CO₃²⁹⁺ as a regular tetrahedron: a two-sided bound from Temple's inequality, with the next level bounded by Sturmians

An electron moves around these fixed nuclei, with positions (x, y, z) in bohr:
  1: charge 6 at (0.14, 0, 0.099)
  2: charge 8 at (0.02, 0.12, −0.071)
  3: charge 8 at (0.02, −0.12, −0.071)
  4: charge 8 at (−0.1, 0, 0.099)
E is the ground-state energy. In atomic units, without the constant repulsion between the nuclei, H = −∇²/2 + V, where V is the sum over the nuclei of −(charge)/(distance from the nucleus). Write Δ for ∇².
A variational calculation with many Gaussians gives E ≈ −142.35 (computed). It guides the search, but the proof does not rely on it. The task is to bound E from both sides, without a basis set. Proved bounds are rounded outwards at each step, and the window comes from the printed bounds.

Let E₁ be the next level among states that are even in y, as the lowest one is. On these states (H − E)(H − E₁) ≥ 0, as no level lies between. For a trial state with mean ⟨H⟩ < E₁ and variance σ² = ⟨H²⟩ − ⟨H⟩², that gives
  ⟨H⟩ − σ²/(E₁ − ⟨H⟩) ≤ E ≤ ⟨H⟩ (Temple's inequality).
E₁ may be replaced by a proved lower bound that is still above ⟨H⟩, but not by a variational estimate, which is too high. So first bound E₁ from below.

Let T = (k² − ∇²)/2. By the Birman–Schwinger principle, H has as many levels below −k²/2 as −kT⁻¹V has eigenvalues above k. For one nucleus of charge Z, that operator's eigenvalues are Z/n, and its eigenfunctions are the Sturmians of shell n, which are hydrogen-like orbitals that all have the exponent k. Keep the shells n ≤ N on each nucleus, and raise its other eigenvalues to Z/(N + 1). In the inner product ⟨f|T|g⟩, that gives
  −kT⁻¹V ≤ C + F,
where the number C is the sum of Z/(N + 1) over the nuclei, and F is the sum of Z(1/n − 1/(N + 1)) times the projection on each shell that is kept. F has finite rank, so its eigenvalues are those of a small matrix of the Sturmians' overlaps. These are polynomials times exponentials, such as (1 + kR) exp(−kR) for two 1s Sturmians a distance R apart. If C plus F's second largest eigenvalue on these states is at most k, then E₁ ≥ −k²/2. Each step tries one more shell on each group of nuclei, up to N = 3, and keeps the best if it gains enough. Here are the smallest such k, rounded up, as shells are added, where N is listed for the groups of nuclei {1} and {2, 3, 4}:
  N | size of the matrix | C | k | F's two largest eigenvalues | −k²/2, rounded down
  1, 1 | 3 | 15.000 | 18.8 | 4.567, 3.759 | −177
  2, 1 | 6 | 14.000 | 17.8 | 5.015, 3.760 | −159
  1, 2 | 10 | 11.000 | 16.1 | 7.277, 5.036 | −130 (kept)
  2, 2 | 13 | 10.000 | 15.1 | 8.217, 5.063 | −115 (kept)
  1, 3 | 25 | 9.000 | 15.2 | 9.428, 6.186 | −116
  3, 2 | 19 | 9.500 | 14.8 | 8.814, 5.254 | −110
  2, 3 | 28 | 8.000 | 14.4 | 10.437, 6.330 | −104 (kept)
  3, 3 | 34 | 7.500 | 14.2 | 11.015, 6.603 | −101 (kept)
At k = 14.2, the condition was verified in interval arithmetic, which proves E₁ ≥ −101.

Terms that are alike share a coefficient, and are written as sums:
  Σ is over all the nuclei
  Σ_A is over nucleus 1
  Σ_B is over nuclei 2, 3 and 4
  Σ_K is over the pairs (1, 2), (1, 3) and (1, 4), 0.24 apart
  Σ_L is over the pairs (2, 3), (2, 4) and (3, 4), 0.24 apart
  Σ_T is over the triples (1, 2, 3), (1, 2, 4) and (1, 3, 4)
Inside a sum, a, b and d are the electron's distances from the first, second and third nucleus. So |∇a| = 1 and Δa = 2/a, and c = ∇a·∇b is the cosine of the angle between the directions to the two nuclei. Also r² = x² + y² + z².

Now take ψ = P, with P a combination of Slater-like functions, so that Hψ = VP − ΔP/2. The variance is the mean square of Hψ/ψ − ⟨H⟩, the deviation of the local energy. The tables of regions show where that is large, but do not steer the search. Each round scans a fixed list of functions, with exponents and constants sized from the variational calculation, skipping any that are nearly combinations of those in use. Of the candidates that do not raise ⟨H⟩ too far, it keeps the one that gives the least σ². The others shown are sampled afterwards, favouring a low σ² or ⟨H⟩ but leaving out near-ties with the one kept. These rounds are only computed, and the last state is then treated rigorously.

Using the computed E, draw an exponent at random near 0.9√(−2E), and round it. Start with equal orbitals on all the nuclei, P = Σ(exp(−15a)).
Then ⟨H⟩ ≈ −130.5 and σ² ≈ 7100. Temple's correction is about 7100/30 ≈ 240.

Round 1. The variance comes from these regions:
  region | probability | share of σ² | mean deviation there
  within 0.1 of nucleus 1 | 13% | 35% | 50
  within 0.1 of nucleus 2, 3 or 4 | 39% | 54% | 24
  elsewhere | 48% | 11% | −33
Some of the candidates have these Laplacians:
  f = Σ_L(exp(−7.5a − 7.5b)), Δf = Σ_L((−15/a − 15/b + 112.5(1 + c)) exp(−7.5a − 7.5b)).
  f = Σ_B(exp(−20a)), Δf = Σ_B((400 − 40/a) exp(−20a)).
  f = Σ_K(a exp(−15b)), Δf = Σ_K((2/a − 30a/b + 225a − 30c) exp(−15b)).
  f = Σ_B(a² exp(−15a)), Δf = Σ_B((6 − 90a + 225a²) exp(−15a)).
  f = Σ_A(a² exp(−40a)), Δf = Σ_A((6 − 240a + 1600a²) exp(−40a)).
  f = exp(−15√(0.05 + r²)), Δf = (225r²/(0.05 + r²) + 15r²/((0.05 + r²)√(0.05 + r²)) − 45/√(0.05 + r²)) exp(−15√(0.05 + r²)).
With the coefficients that minimize σ² for each of the 81 candidates, the results include:
  function | its coefficient | ⟨H⟩ | σ²
  Σ_T(exp(−5a − 5b − 5d)) | 8.3 | −140.11 | 242
  Σ_L(exp(−7.5a − 7.5b)) | 11 | −140.60 | 192
  Σ_B(exp(−20a)) | −0.47 | −131.30 | 4820
  Σ_K(a exp(−15b)) | 5.8 | −126.99 | 6570
  Σ_B(a² exp(−15a)) | 74 | −130.27 | 1300
  Σ_A(a² exp(−40a)) | 430 | −128.71 | 5740
  exp(−15√(0.05 + r²)) | 40 | −141.60 | 200
Keep Σ_L(exp(−7.5a − 7.5b)). Rounded, P = Σ(exp(−15a)) + 10 Σ_L(exp(−7.5a − 7.5b)).
Then ⟨H⟩ ≈ −140.7 and σ² ≈ 190. Temple's correction is about 190/40 ≈ 4.8.

Round 2. The variance comes from these regions:
  region | probability | share of σ² | mean deviation there
  within 0.1 of nucleus 1 | 3% | 26% | −33
  within 0.1 of nucleus 2, 3 or 4 | 39% | 34% | 6
  elsewhere | 58% | 40% | −2
Some of the candidates have these Laplacians:
  f = Σ_K(exp(−15b)/(0.5 + a)), Δf = Σ_K((−30/(b(0.5 + a)) + 225/(0.5 + a) − 2/(a(0.5 + a)²) + 30c/(0.5 + a)² + 2/(0.5 + a)³) exp(−15b)).
  f = Σ_K((a + b) exp(−7.5a − 7.5b)), Δf = Σ_K((2/a − 15(a + b)/a + 2/b − 15(a + b)/b − 30(1 + c) + 112.5(1 + c)(a + b)) exp(−7.5a − 7.5b)).
  f = Σ_K(exp(−7.5a − 7.5b)), Δf = Σ_K((−15/a − 15/b + 112.5(1 + c)) exp(−7.5a − 7.5b)).
  f = Σ_K(exp(−12a − 3b)), Δf = Σ_K((−24/a − 6/b + 153 + 72c) exp(−12a − 3b)).
With the coefficients that minimize σ² for each of the 80 candidates, the results include:
  function | its coefficient | ⟨H⟩ | σ²
  Σ_K(exp(−15b)/(0.5 + a)) | no gain (meaning under about 1%)
  Σ_B(a² exp(−15a)) | 27 | −140.89 | 160
  Σ_K((a + b) exp(−7.5a − 7.5b)) | 8.6 | −141.91 | 74.1
  Σ_K(exp(−7.5a − 7.5b)) | 5.3 | −142.19 | 49.6
  Σ_K(exp(−12a − 3b)) | 0.77 | −141.20 | 165
  Σ_T(exp(−5a − 5b − 5d)) | 5.3 | −142.18 | 43.9
Keep Σ_T(exp(−5a − 5b − 5d)). Rounded, P = Σ(exp(−15a)) + 6 Σ_L(exp(−7.5a − 7.5b)) + 5 Σ_T(exp(−5a − 5b − 5d)).
Then ⟨H⟩ ≈ −142.2 and σ² ≈ 44. Temple's correction is about 44/41 ≈ 1.1.

Round 3. The variance comes from these regions:
  region | probability | share of σ² | mean deviation there
  within 0.1 of nucleus 1 | 7% | 27% | 1
  within 0.1 of nucleus 2, 3 or 4 | 35% | 44% | within ±0.5
  elsewhere | 58% | 29% | within ±0.05
Some of the candidates have these Laplacians:
  f = Σ_L(b exp(−15a) + a exp(−15b)), Δf = Σ_L((2/b − 30b/a + 225b − 30c) exp(−15a) + (2/a − 30a/b + 225a − 30c) exp(−15b)).
  f = Σ_L(b² exp(−15a) + a² exp(−15b)), Δf = Σ_L((6 − 30b²/a + 225b² − 60bc) exp(−15a) + (6 − 30a²/b + 225a² − 60ac) exp(−15b)).
With the coefficients that minimize σ² for each of the 79 candidates, the results include:
  function | its coefficient | ⟨H⟩ | σ²
  Σ_L(exp(−15b)/(0.1 + a) + exp(−15a)/(0.1 + b)) | 0.057 | −142.163 | 40.1
  Σ_L(b exp(−15a) + a exp(−15b)) | 2.4 | −142.300 | 12.8
  Σ_L(b² exp(−15a) + a² exp(−15b)) | 6.1 | −142.284 | 14.5
  Σ_B(a² exp(−15a)) | 5.3 | −142.201 | 42.8
Keep Σ_L(b exp(−15a) + a exp(−15b)). Rounded, P = Σ(exp(−15a)) + 9 Σ_L(exp(−7.5a − 7.5b)) + 10 Σ_T(exp(−5a − 5b − 5d)) + 2.4 Σ_L(b exp(−15a) + a exp(−15b)).
Then ⟨H⟩ ≈ −142.30 and σ² ≈ 13. Temple's correction is about 13/41 ≈ 0.32.

Round 4. The variance comes from these regions:
  region | probability | share of σ² | mean deviation there
  within 0.1 of nucleus 1 | 7% | 12% | −2
  within 0.1 of nucleus 2, 3 or 4 | 35% | 49% | −0.2
  in between | 58% | 37% | 0.3
  over 0.3 from every nucleus | under 0.5% | 2% | 7
Some of the candidates have these Laplacians:
  f = Σ_L(exp(−20a − 20b)), Δf = Σ_L((−40/a − 40/b + 800 + 800c) exp(−20a − 20b)).
  f = Σ_K((a − b) exp(−15a)), Δf = Σ_K((2/a − 2/b − 60 + 30b/a + 225a − 225b + 30c) exp(−15a)).
  f = Σ_B(exp(−40a)), Δf = Σ_B((1600 − 80/a) exp(−40a)).
  f = Σ_B(a exp(−20a)), Δf = Σ_B((2/a − 80 + 400a) exp(−20a)).
With the coefficients that minimize σ² for each of the 78 candidates, the results include:
  function | its coefficient | ⟨H⟩ | σ²
  Σ_K(exp(−7.5a − 7.5b)) | 23 | −142.328 | 6.80
  Σ_L(exp(−20a − 20b)) | −12 | −142.313 | 7.10
  Σ_K((a − b) exp(−15a)) | −1.2 | −142.301 | 11.6
  Σ_B(exp(−40a)) | −0.18 | −142.313 | 6.88
  Σ_B(a exp(−20a)) | 4.5 | −142.313 | 6.25
Keep Σ_B(a exp(−20a)). Rounded, P = Σ(exp(−15a)) + 7.6 Σ_L(exp(−7.5a − 7.5b)) + 9 Σ_T(exp(−5a − 5b − 5d)) + 2.4 Σ_L(b exp(−15a) + a exp(−15b)) + 4.5 Σ_B(a exp(−20a)).
Then ⟨H⟩ ≈ −142.31 and σ² ≈ 6.3. Temple's correction is about 6.3/41 ≈ 0.15.

Round 5. The variance comes from these regions:
  region | probability | share of σ² | mean deviation there
  within 0.1 of nucleus 1 | 7% | 23% | −1.7
  within 0.1 of nucleus 2, 3 or 4 | 35% | 16% | 0.3
  in between | 58% | 57% | −0.1
  over 0.3 from every nucleus | under 0.5% | 4% | 7
Some of the candidates have these Laplacians:
  f = Σ_L(exp(−15a − 7.5b) + exp(−7.5a − 15b)), Δf = Σ_L((−30/a − 15/b + 281.25 + 225c) exp(−15a − 7.5b) + (−15/a − 30/b + 281.25 + 225c) exp(−7.5a − 15b)).
  f = Σ_K(ab exp(−10a − 10b)), Δf = Σ_K((2a/b + 2b/a − 20a(2 + c) − 20b(2 + c) + 2c + 200ab(1 + c)) exp(−10a − 10b)).
  f = Σ_B(a³ exp(−15a)), Δf = Σ_B((12a − 120a² + 225a³) exp(−15a)).
With the coefficients that minimize σ² for each of the 77 candidates, the results include:
  function | its coefficient | ⟨H⟩ | σ²
  Σ_L(exp(−15a − 7.5b) + exp(−7.5a − 15b)) | −0.41 | −142.313 | 5.97
  Σ_K((a + b) exp(−7.5a − 7.5b)) | 2.3 | −142.322 | 4.67
  Σ_T((a + b + d) exp(−5a − 5b − 5d)) | 1.8 | −142.319 | 4.92
  Σ_K(ab exp(−10a − 10b)) | 49 | −142.331 | 3.62
  Σ_B(a³ exp(−15a)) | −7.2 | −142.314 | 6.19
Keep Σ_K(ab exp(−10a − 10b)). Rounded, P = Σ(exp(−15a)) + 5 Σ_L(exp(−7.5a − 7.5b)) + 5.6 Σ_T(exp(−5a − 5b − 5d)) + 1.3 Σ_L(b exp(−15a) + a exp(−15b)) + 2.8 Σ_B(a exp(−20a)) + 50 Σ_K(ab exp(−10a − 10b)).
Then ⟨H⟩ ≈ −142.329 and σ² ≈ 3.7. Temple's correction is about 3.7/41 ≈ 0.090.

Round 6. The variance comes from these regions:
  region | probability | share of σ² | mean deviation there
  within 0.1 of nucleus 1 | 7% | 10% | −0.5
  within 0.1 of nucleus 2, 3 or 4 | 35% | 23% | −0.4
  in between | 58% | 62% | 0.2
  over 0.3 from every nucleus | under 0.5% | 5% | 6
Some of the candidates have these Laplacians:
  f = Σ_K(b exp(−15a)), Δf = Σ_K((2/b − 30b/a + 225b − 30c) exp(−15a)).
  f = Σ_K(exp(−10a − 10b)), Δf = Σ_K((−20/a − 20/b + 200 + 200c) exp(−10a − 10b)).
  f = r² exp(−15√(0.05 + r²)), Δf = (6 + 225r⁴/(0.05 + r²) + 15r⁴/((0.05 + r²)√(0.05 + r²)) − 105r²/√(0.05 + r²)) exp(−15√(0.05 + r²)).
With the coefficients that minimize σ² for each of the 76 candidates, the results include:
  function | its coefficient | ⟨H⟩ | σ²
  Σ_L(b² exp(−15a) + a² exp(−15b)) | −3.1 | −142.339 | 2.44
  Σ_K(b exp(−15a)) | −0.36 | −142.336 | 2.90
  Σ_K(exp(−10a − 10b)) | 3.0 | −142.339 | 2.10
  r² exp(−15√(0.05 + r²)) | −34 | −142.336 | 3.26
  Σ_A(a² exp(−40a)) | 44 | −142.333 | 3.39
Keep Σ_K(exp(−10a − 10b)). Rounded, P = Σ(exp(−15a)) + 6.5 Σ_L(exp(−7.5a − 7.5b)) + 2.7 Σ_T(exp(−5a − 5b − 5d)) + 1.2 Σ_L(b exp(−15a) + a exp(−15b)) + 2.7 Σ_B(a exp(−20a)) + 110 Σ_K(ab exp(−10a − 10b)) + 3 Σ_K(exp(−10a − 10b)).
Then ⟨H⟩ ≈ −142.339 and σ² ≈ 2.1. Temple's correction is about 2.1/41 ≈ 0.051.

Round 7. The variance comes from these regions:
  region | probability | share of σ² | mean deviation there
  within 0.1 of nucleus 1 | 7% | 7% | −0.1
  within 0.1 of nucleus 2, 3 or 4 | 35% | 27% | within ±0.05
  in between | 58% | 60% | within ±0.05
  over 0.3 from every nucleus | under 0.5% | 6% | 5
Some of the candidates have these Laplacians:
  f = Σ_K((b² − a²) exp(−20b)), Δf = Σ_K((40a²/b − 120b − 400a² + 80ac + 400b²) exp(−20b)).
  f = Σ_K((a + b)² exp(−7.5a − 7.5b)), Δf = Σ_K((4(a + b)/a − 15(a + b)²/a + 4(a + b)/b − 15(a + b)²/b + 4(1 + c) − 60(1 + c)(a + b) + 112.5(1 + c)(a + b)²) exp(−7.5a − 7.5b)).
  f = Σ_K((a² − b²) exp(−40a)), Δf = Σ_K((−240a + 80b²/a + 1600a² − 1600b² + 160bc) exp(−40a)).
With the coefficients that minimize σ² for each of the 74 candidates, the results include:
  function | its coefficient | ⟨H⟩ | σ²
  Σ_K((b² − a²) exp(−20b)) | no gain
  Σ_L(exp(−20a − 20b)) | −5.1 | −142.3419 | 1.35
  Σ_K((a + b)² exp(−7.5a − 7.5b)) | −1.5 | −142.3425 | 1.75
  Σ_K((a² − b²) exp(−40a)) | 0.11 | −142.3387 | 2.06
Keep Σ_L(exp(−20a − 20b)). Rounded, P = Σ(exp(−15a)) + 7 Σ_L(exp(−7.5a − 7.5b)) + 2 Σ_T(exp(−5a − 5b − 5d)) + 1.1 Σ_L(b exp(−15a) + a exp(−15b)) + 1.5 Σ_B(a exp(−20a)) + 113 Σ_K(ab exp(−10a − 10b)) + 3.5 Σ_K(exp(−10a − 10b)) − 5 Σ_L(exp(−20a − 20b)).
Then ⟨H⟩ ≈ −142.342 and σ² ≈ 1.4. Temple's correction is about 1.4/41 ≈ 0.034.
One more round still finds a gain, but only seven rounds were planned, so stop here.

For the last state kept, integration with interval arithmetic on boxes, with separate bounds at the nuclei and far away, gives −142.3450 ≤ ⟨H⟩ ≤ −142.3395 and σ² ≤ 1.39. Temple's correction is at most 1.39/41.3 ≤ 0.0337, which proves −142.3787 ≤ E ≤ −142.3395, a window of 0.039.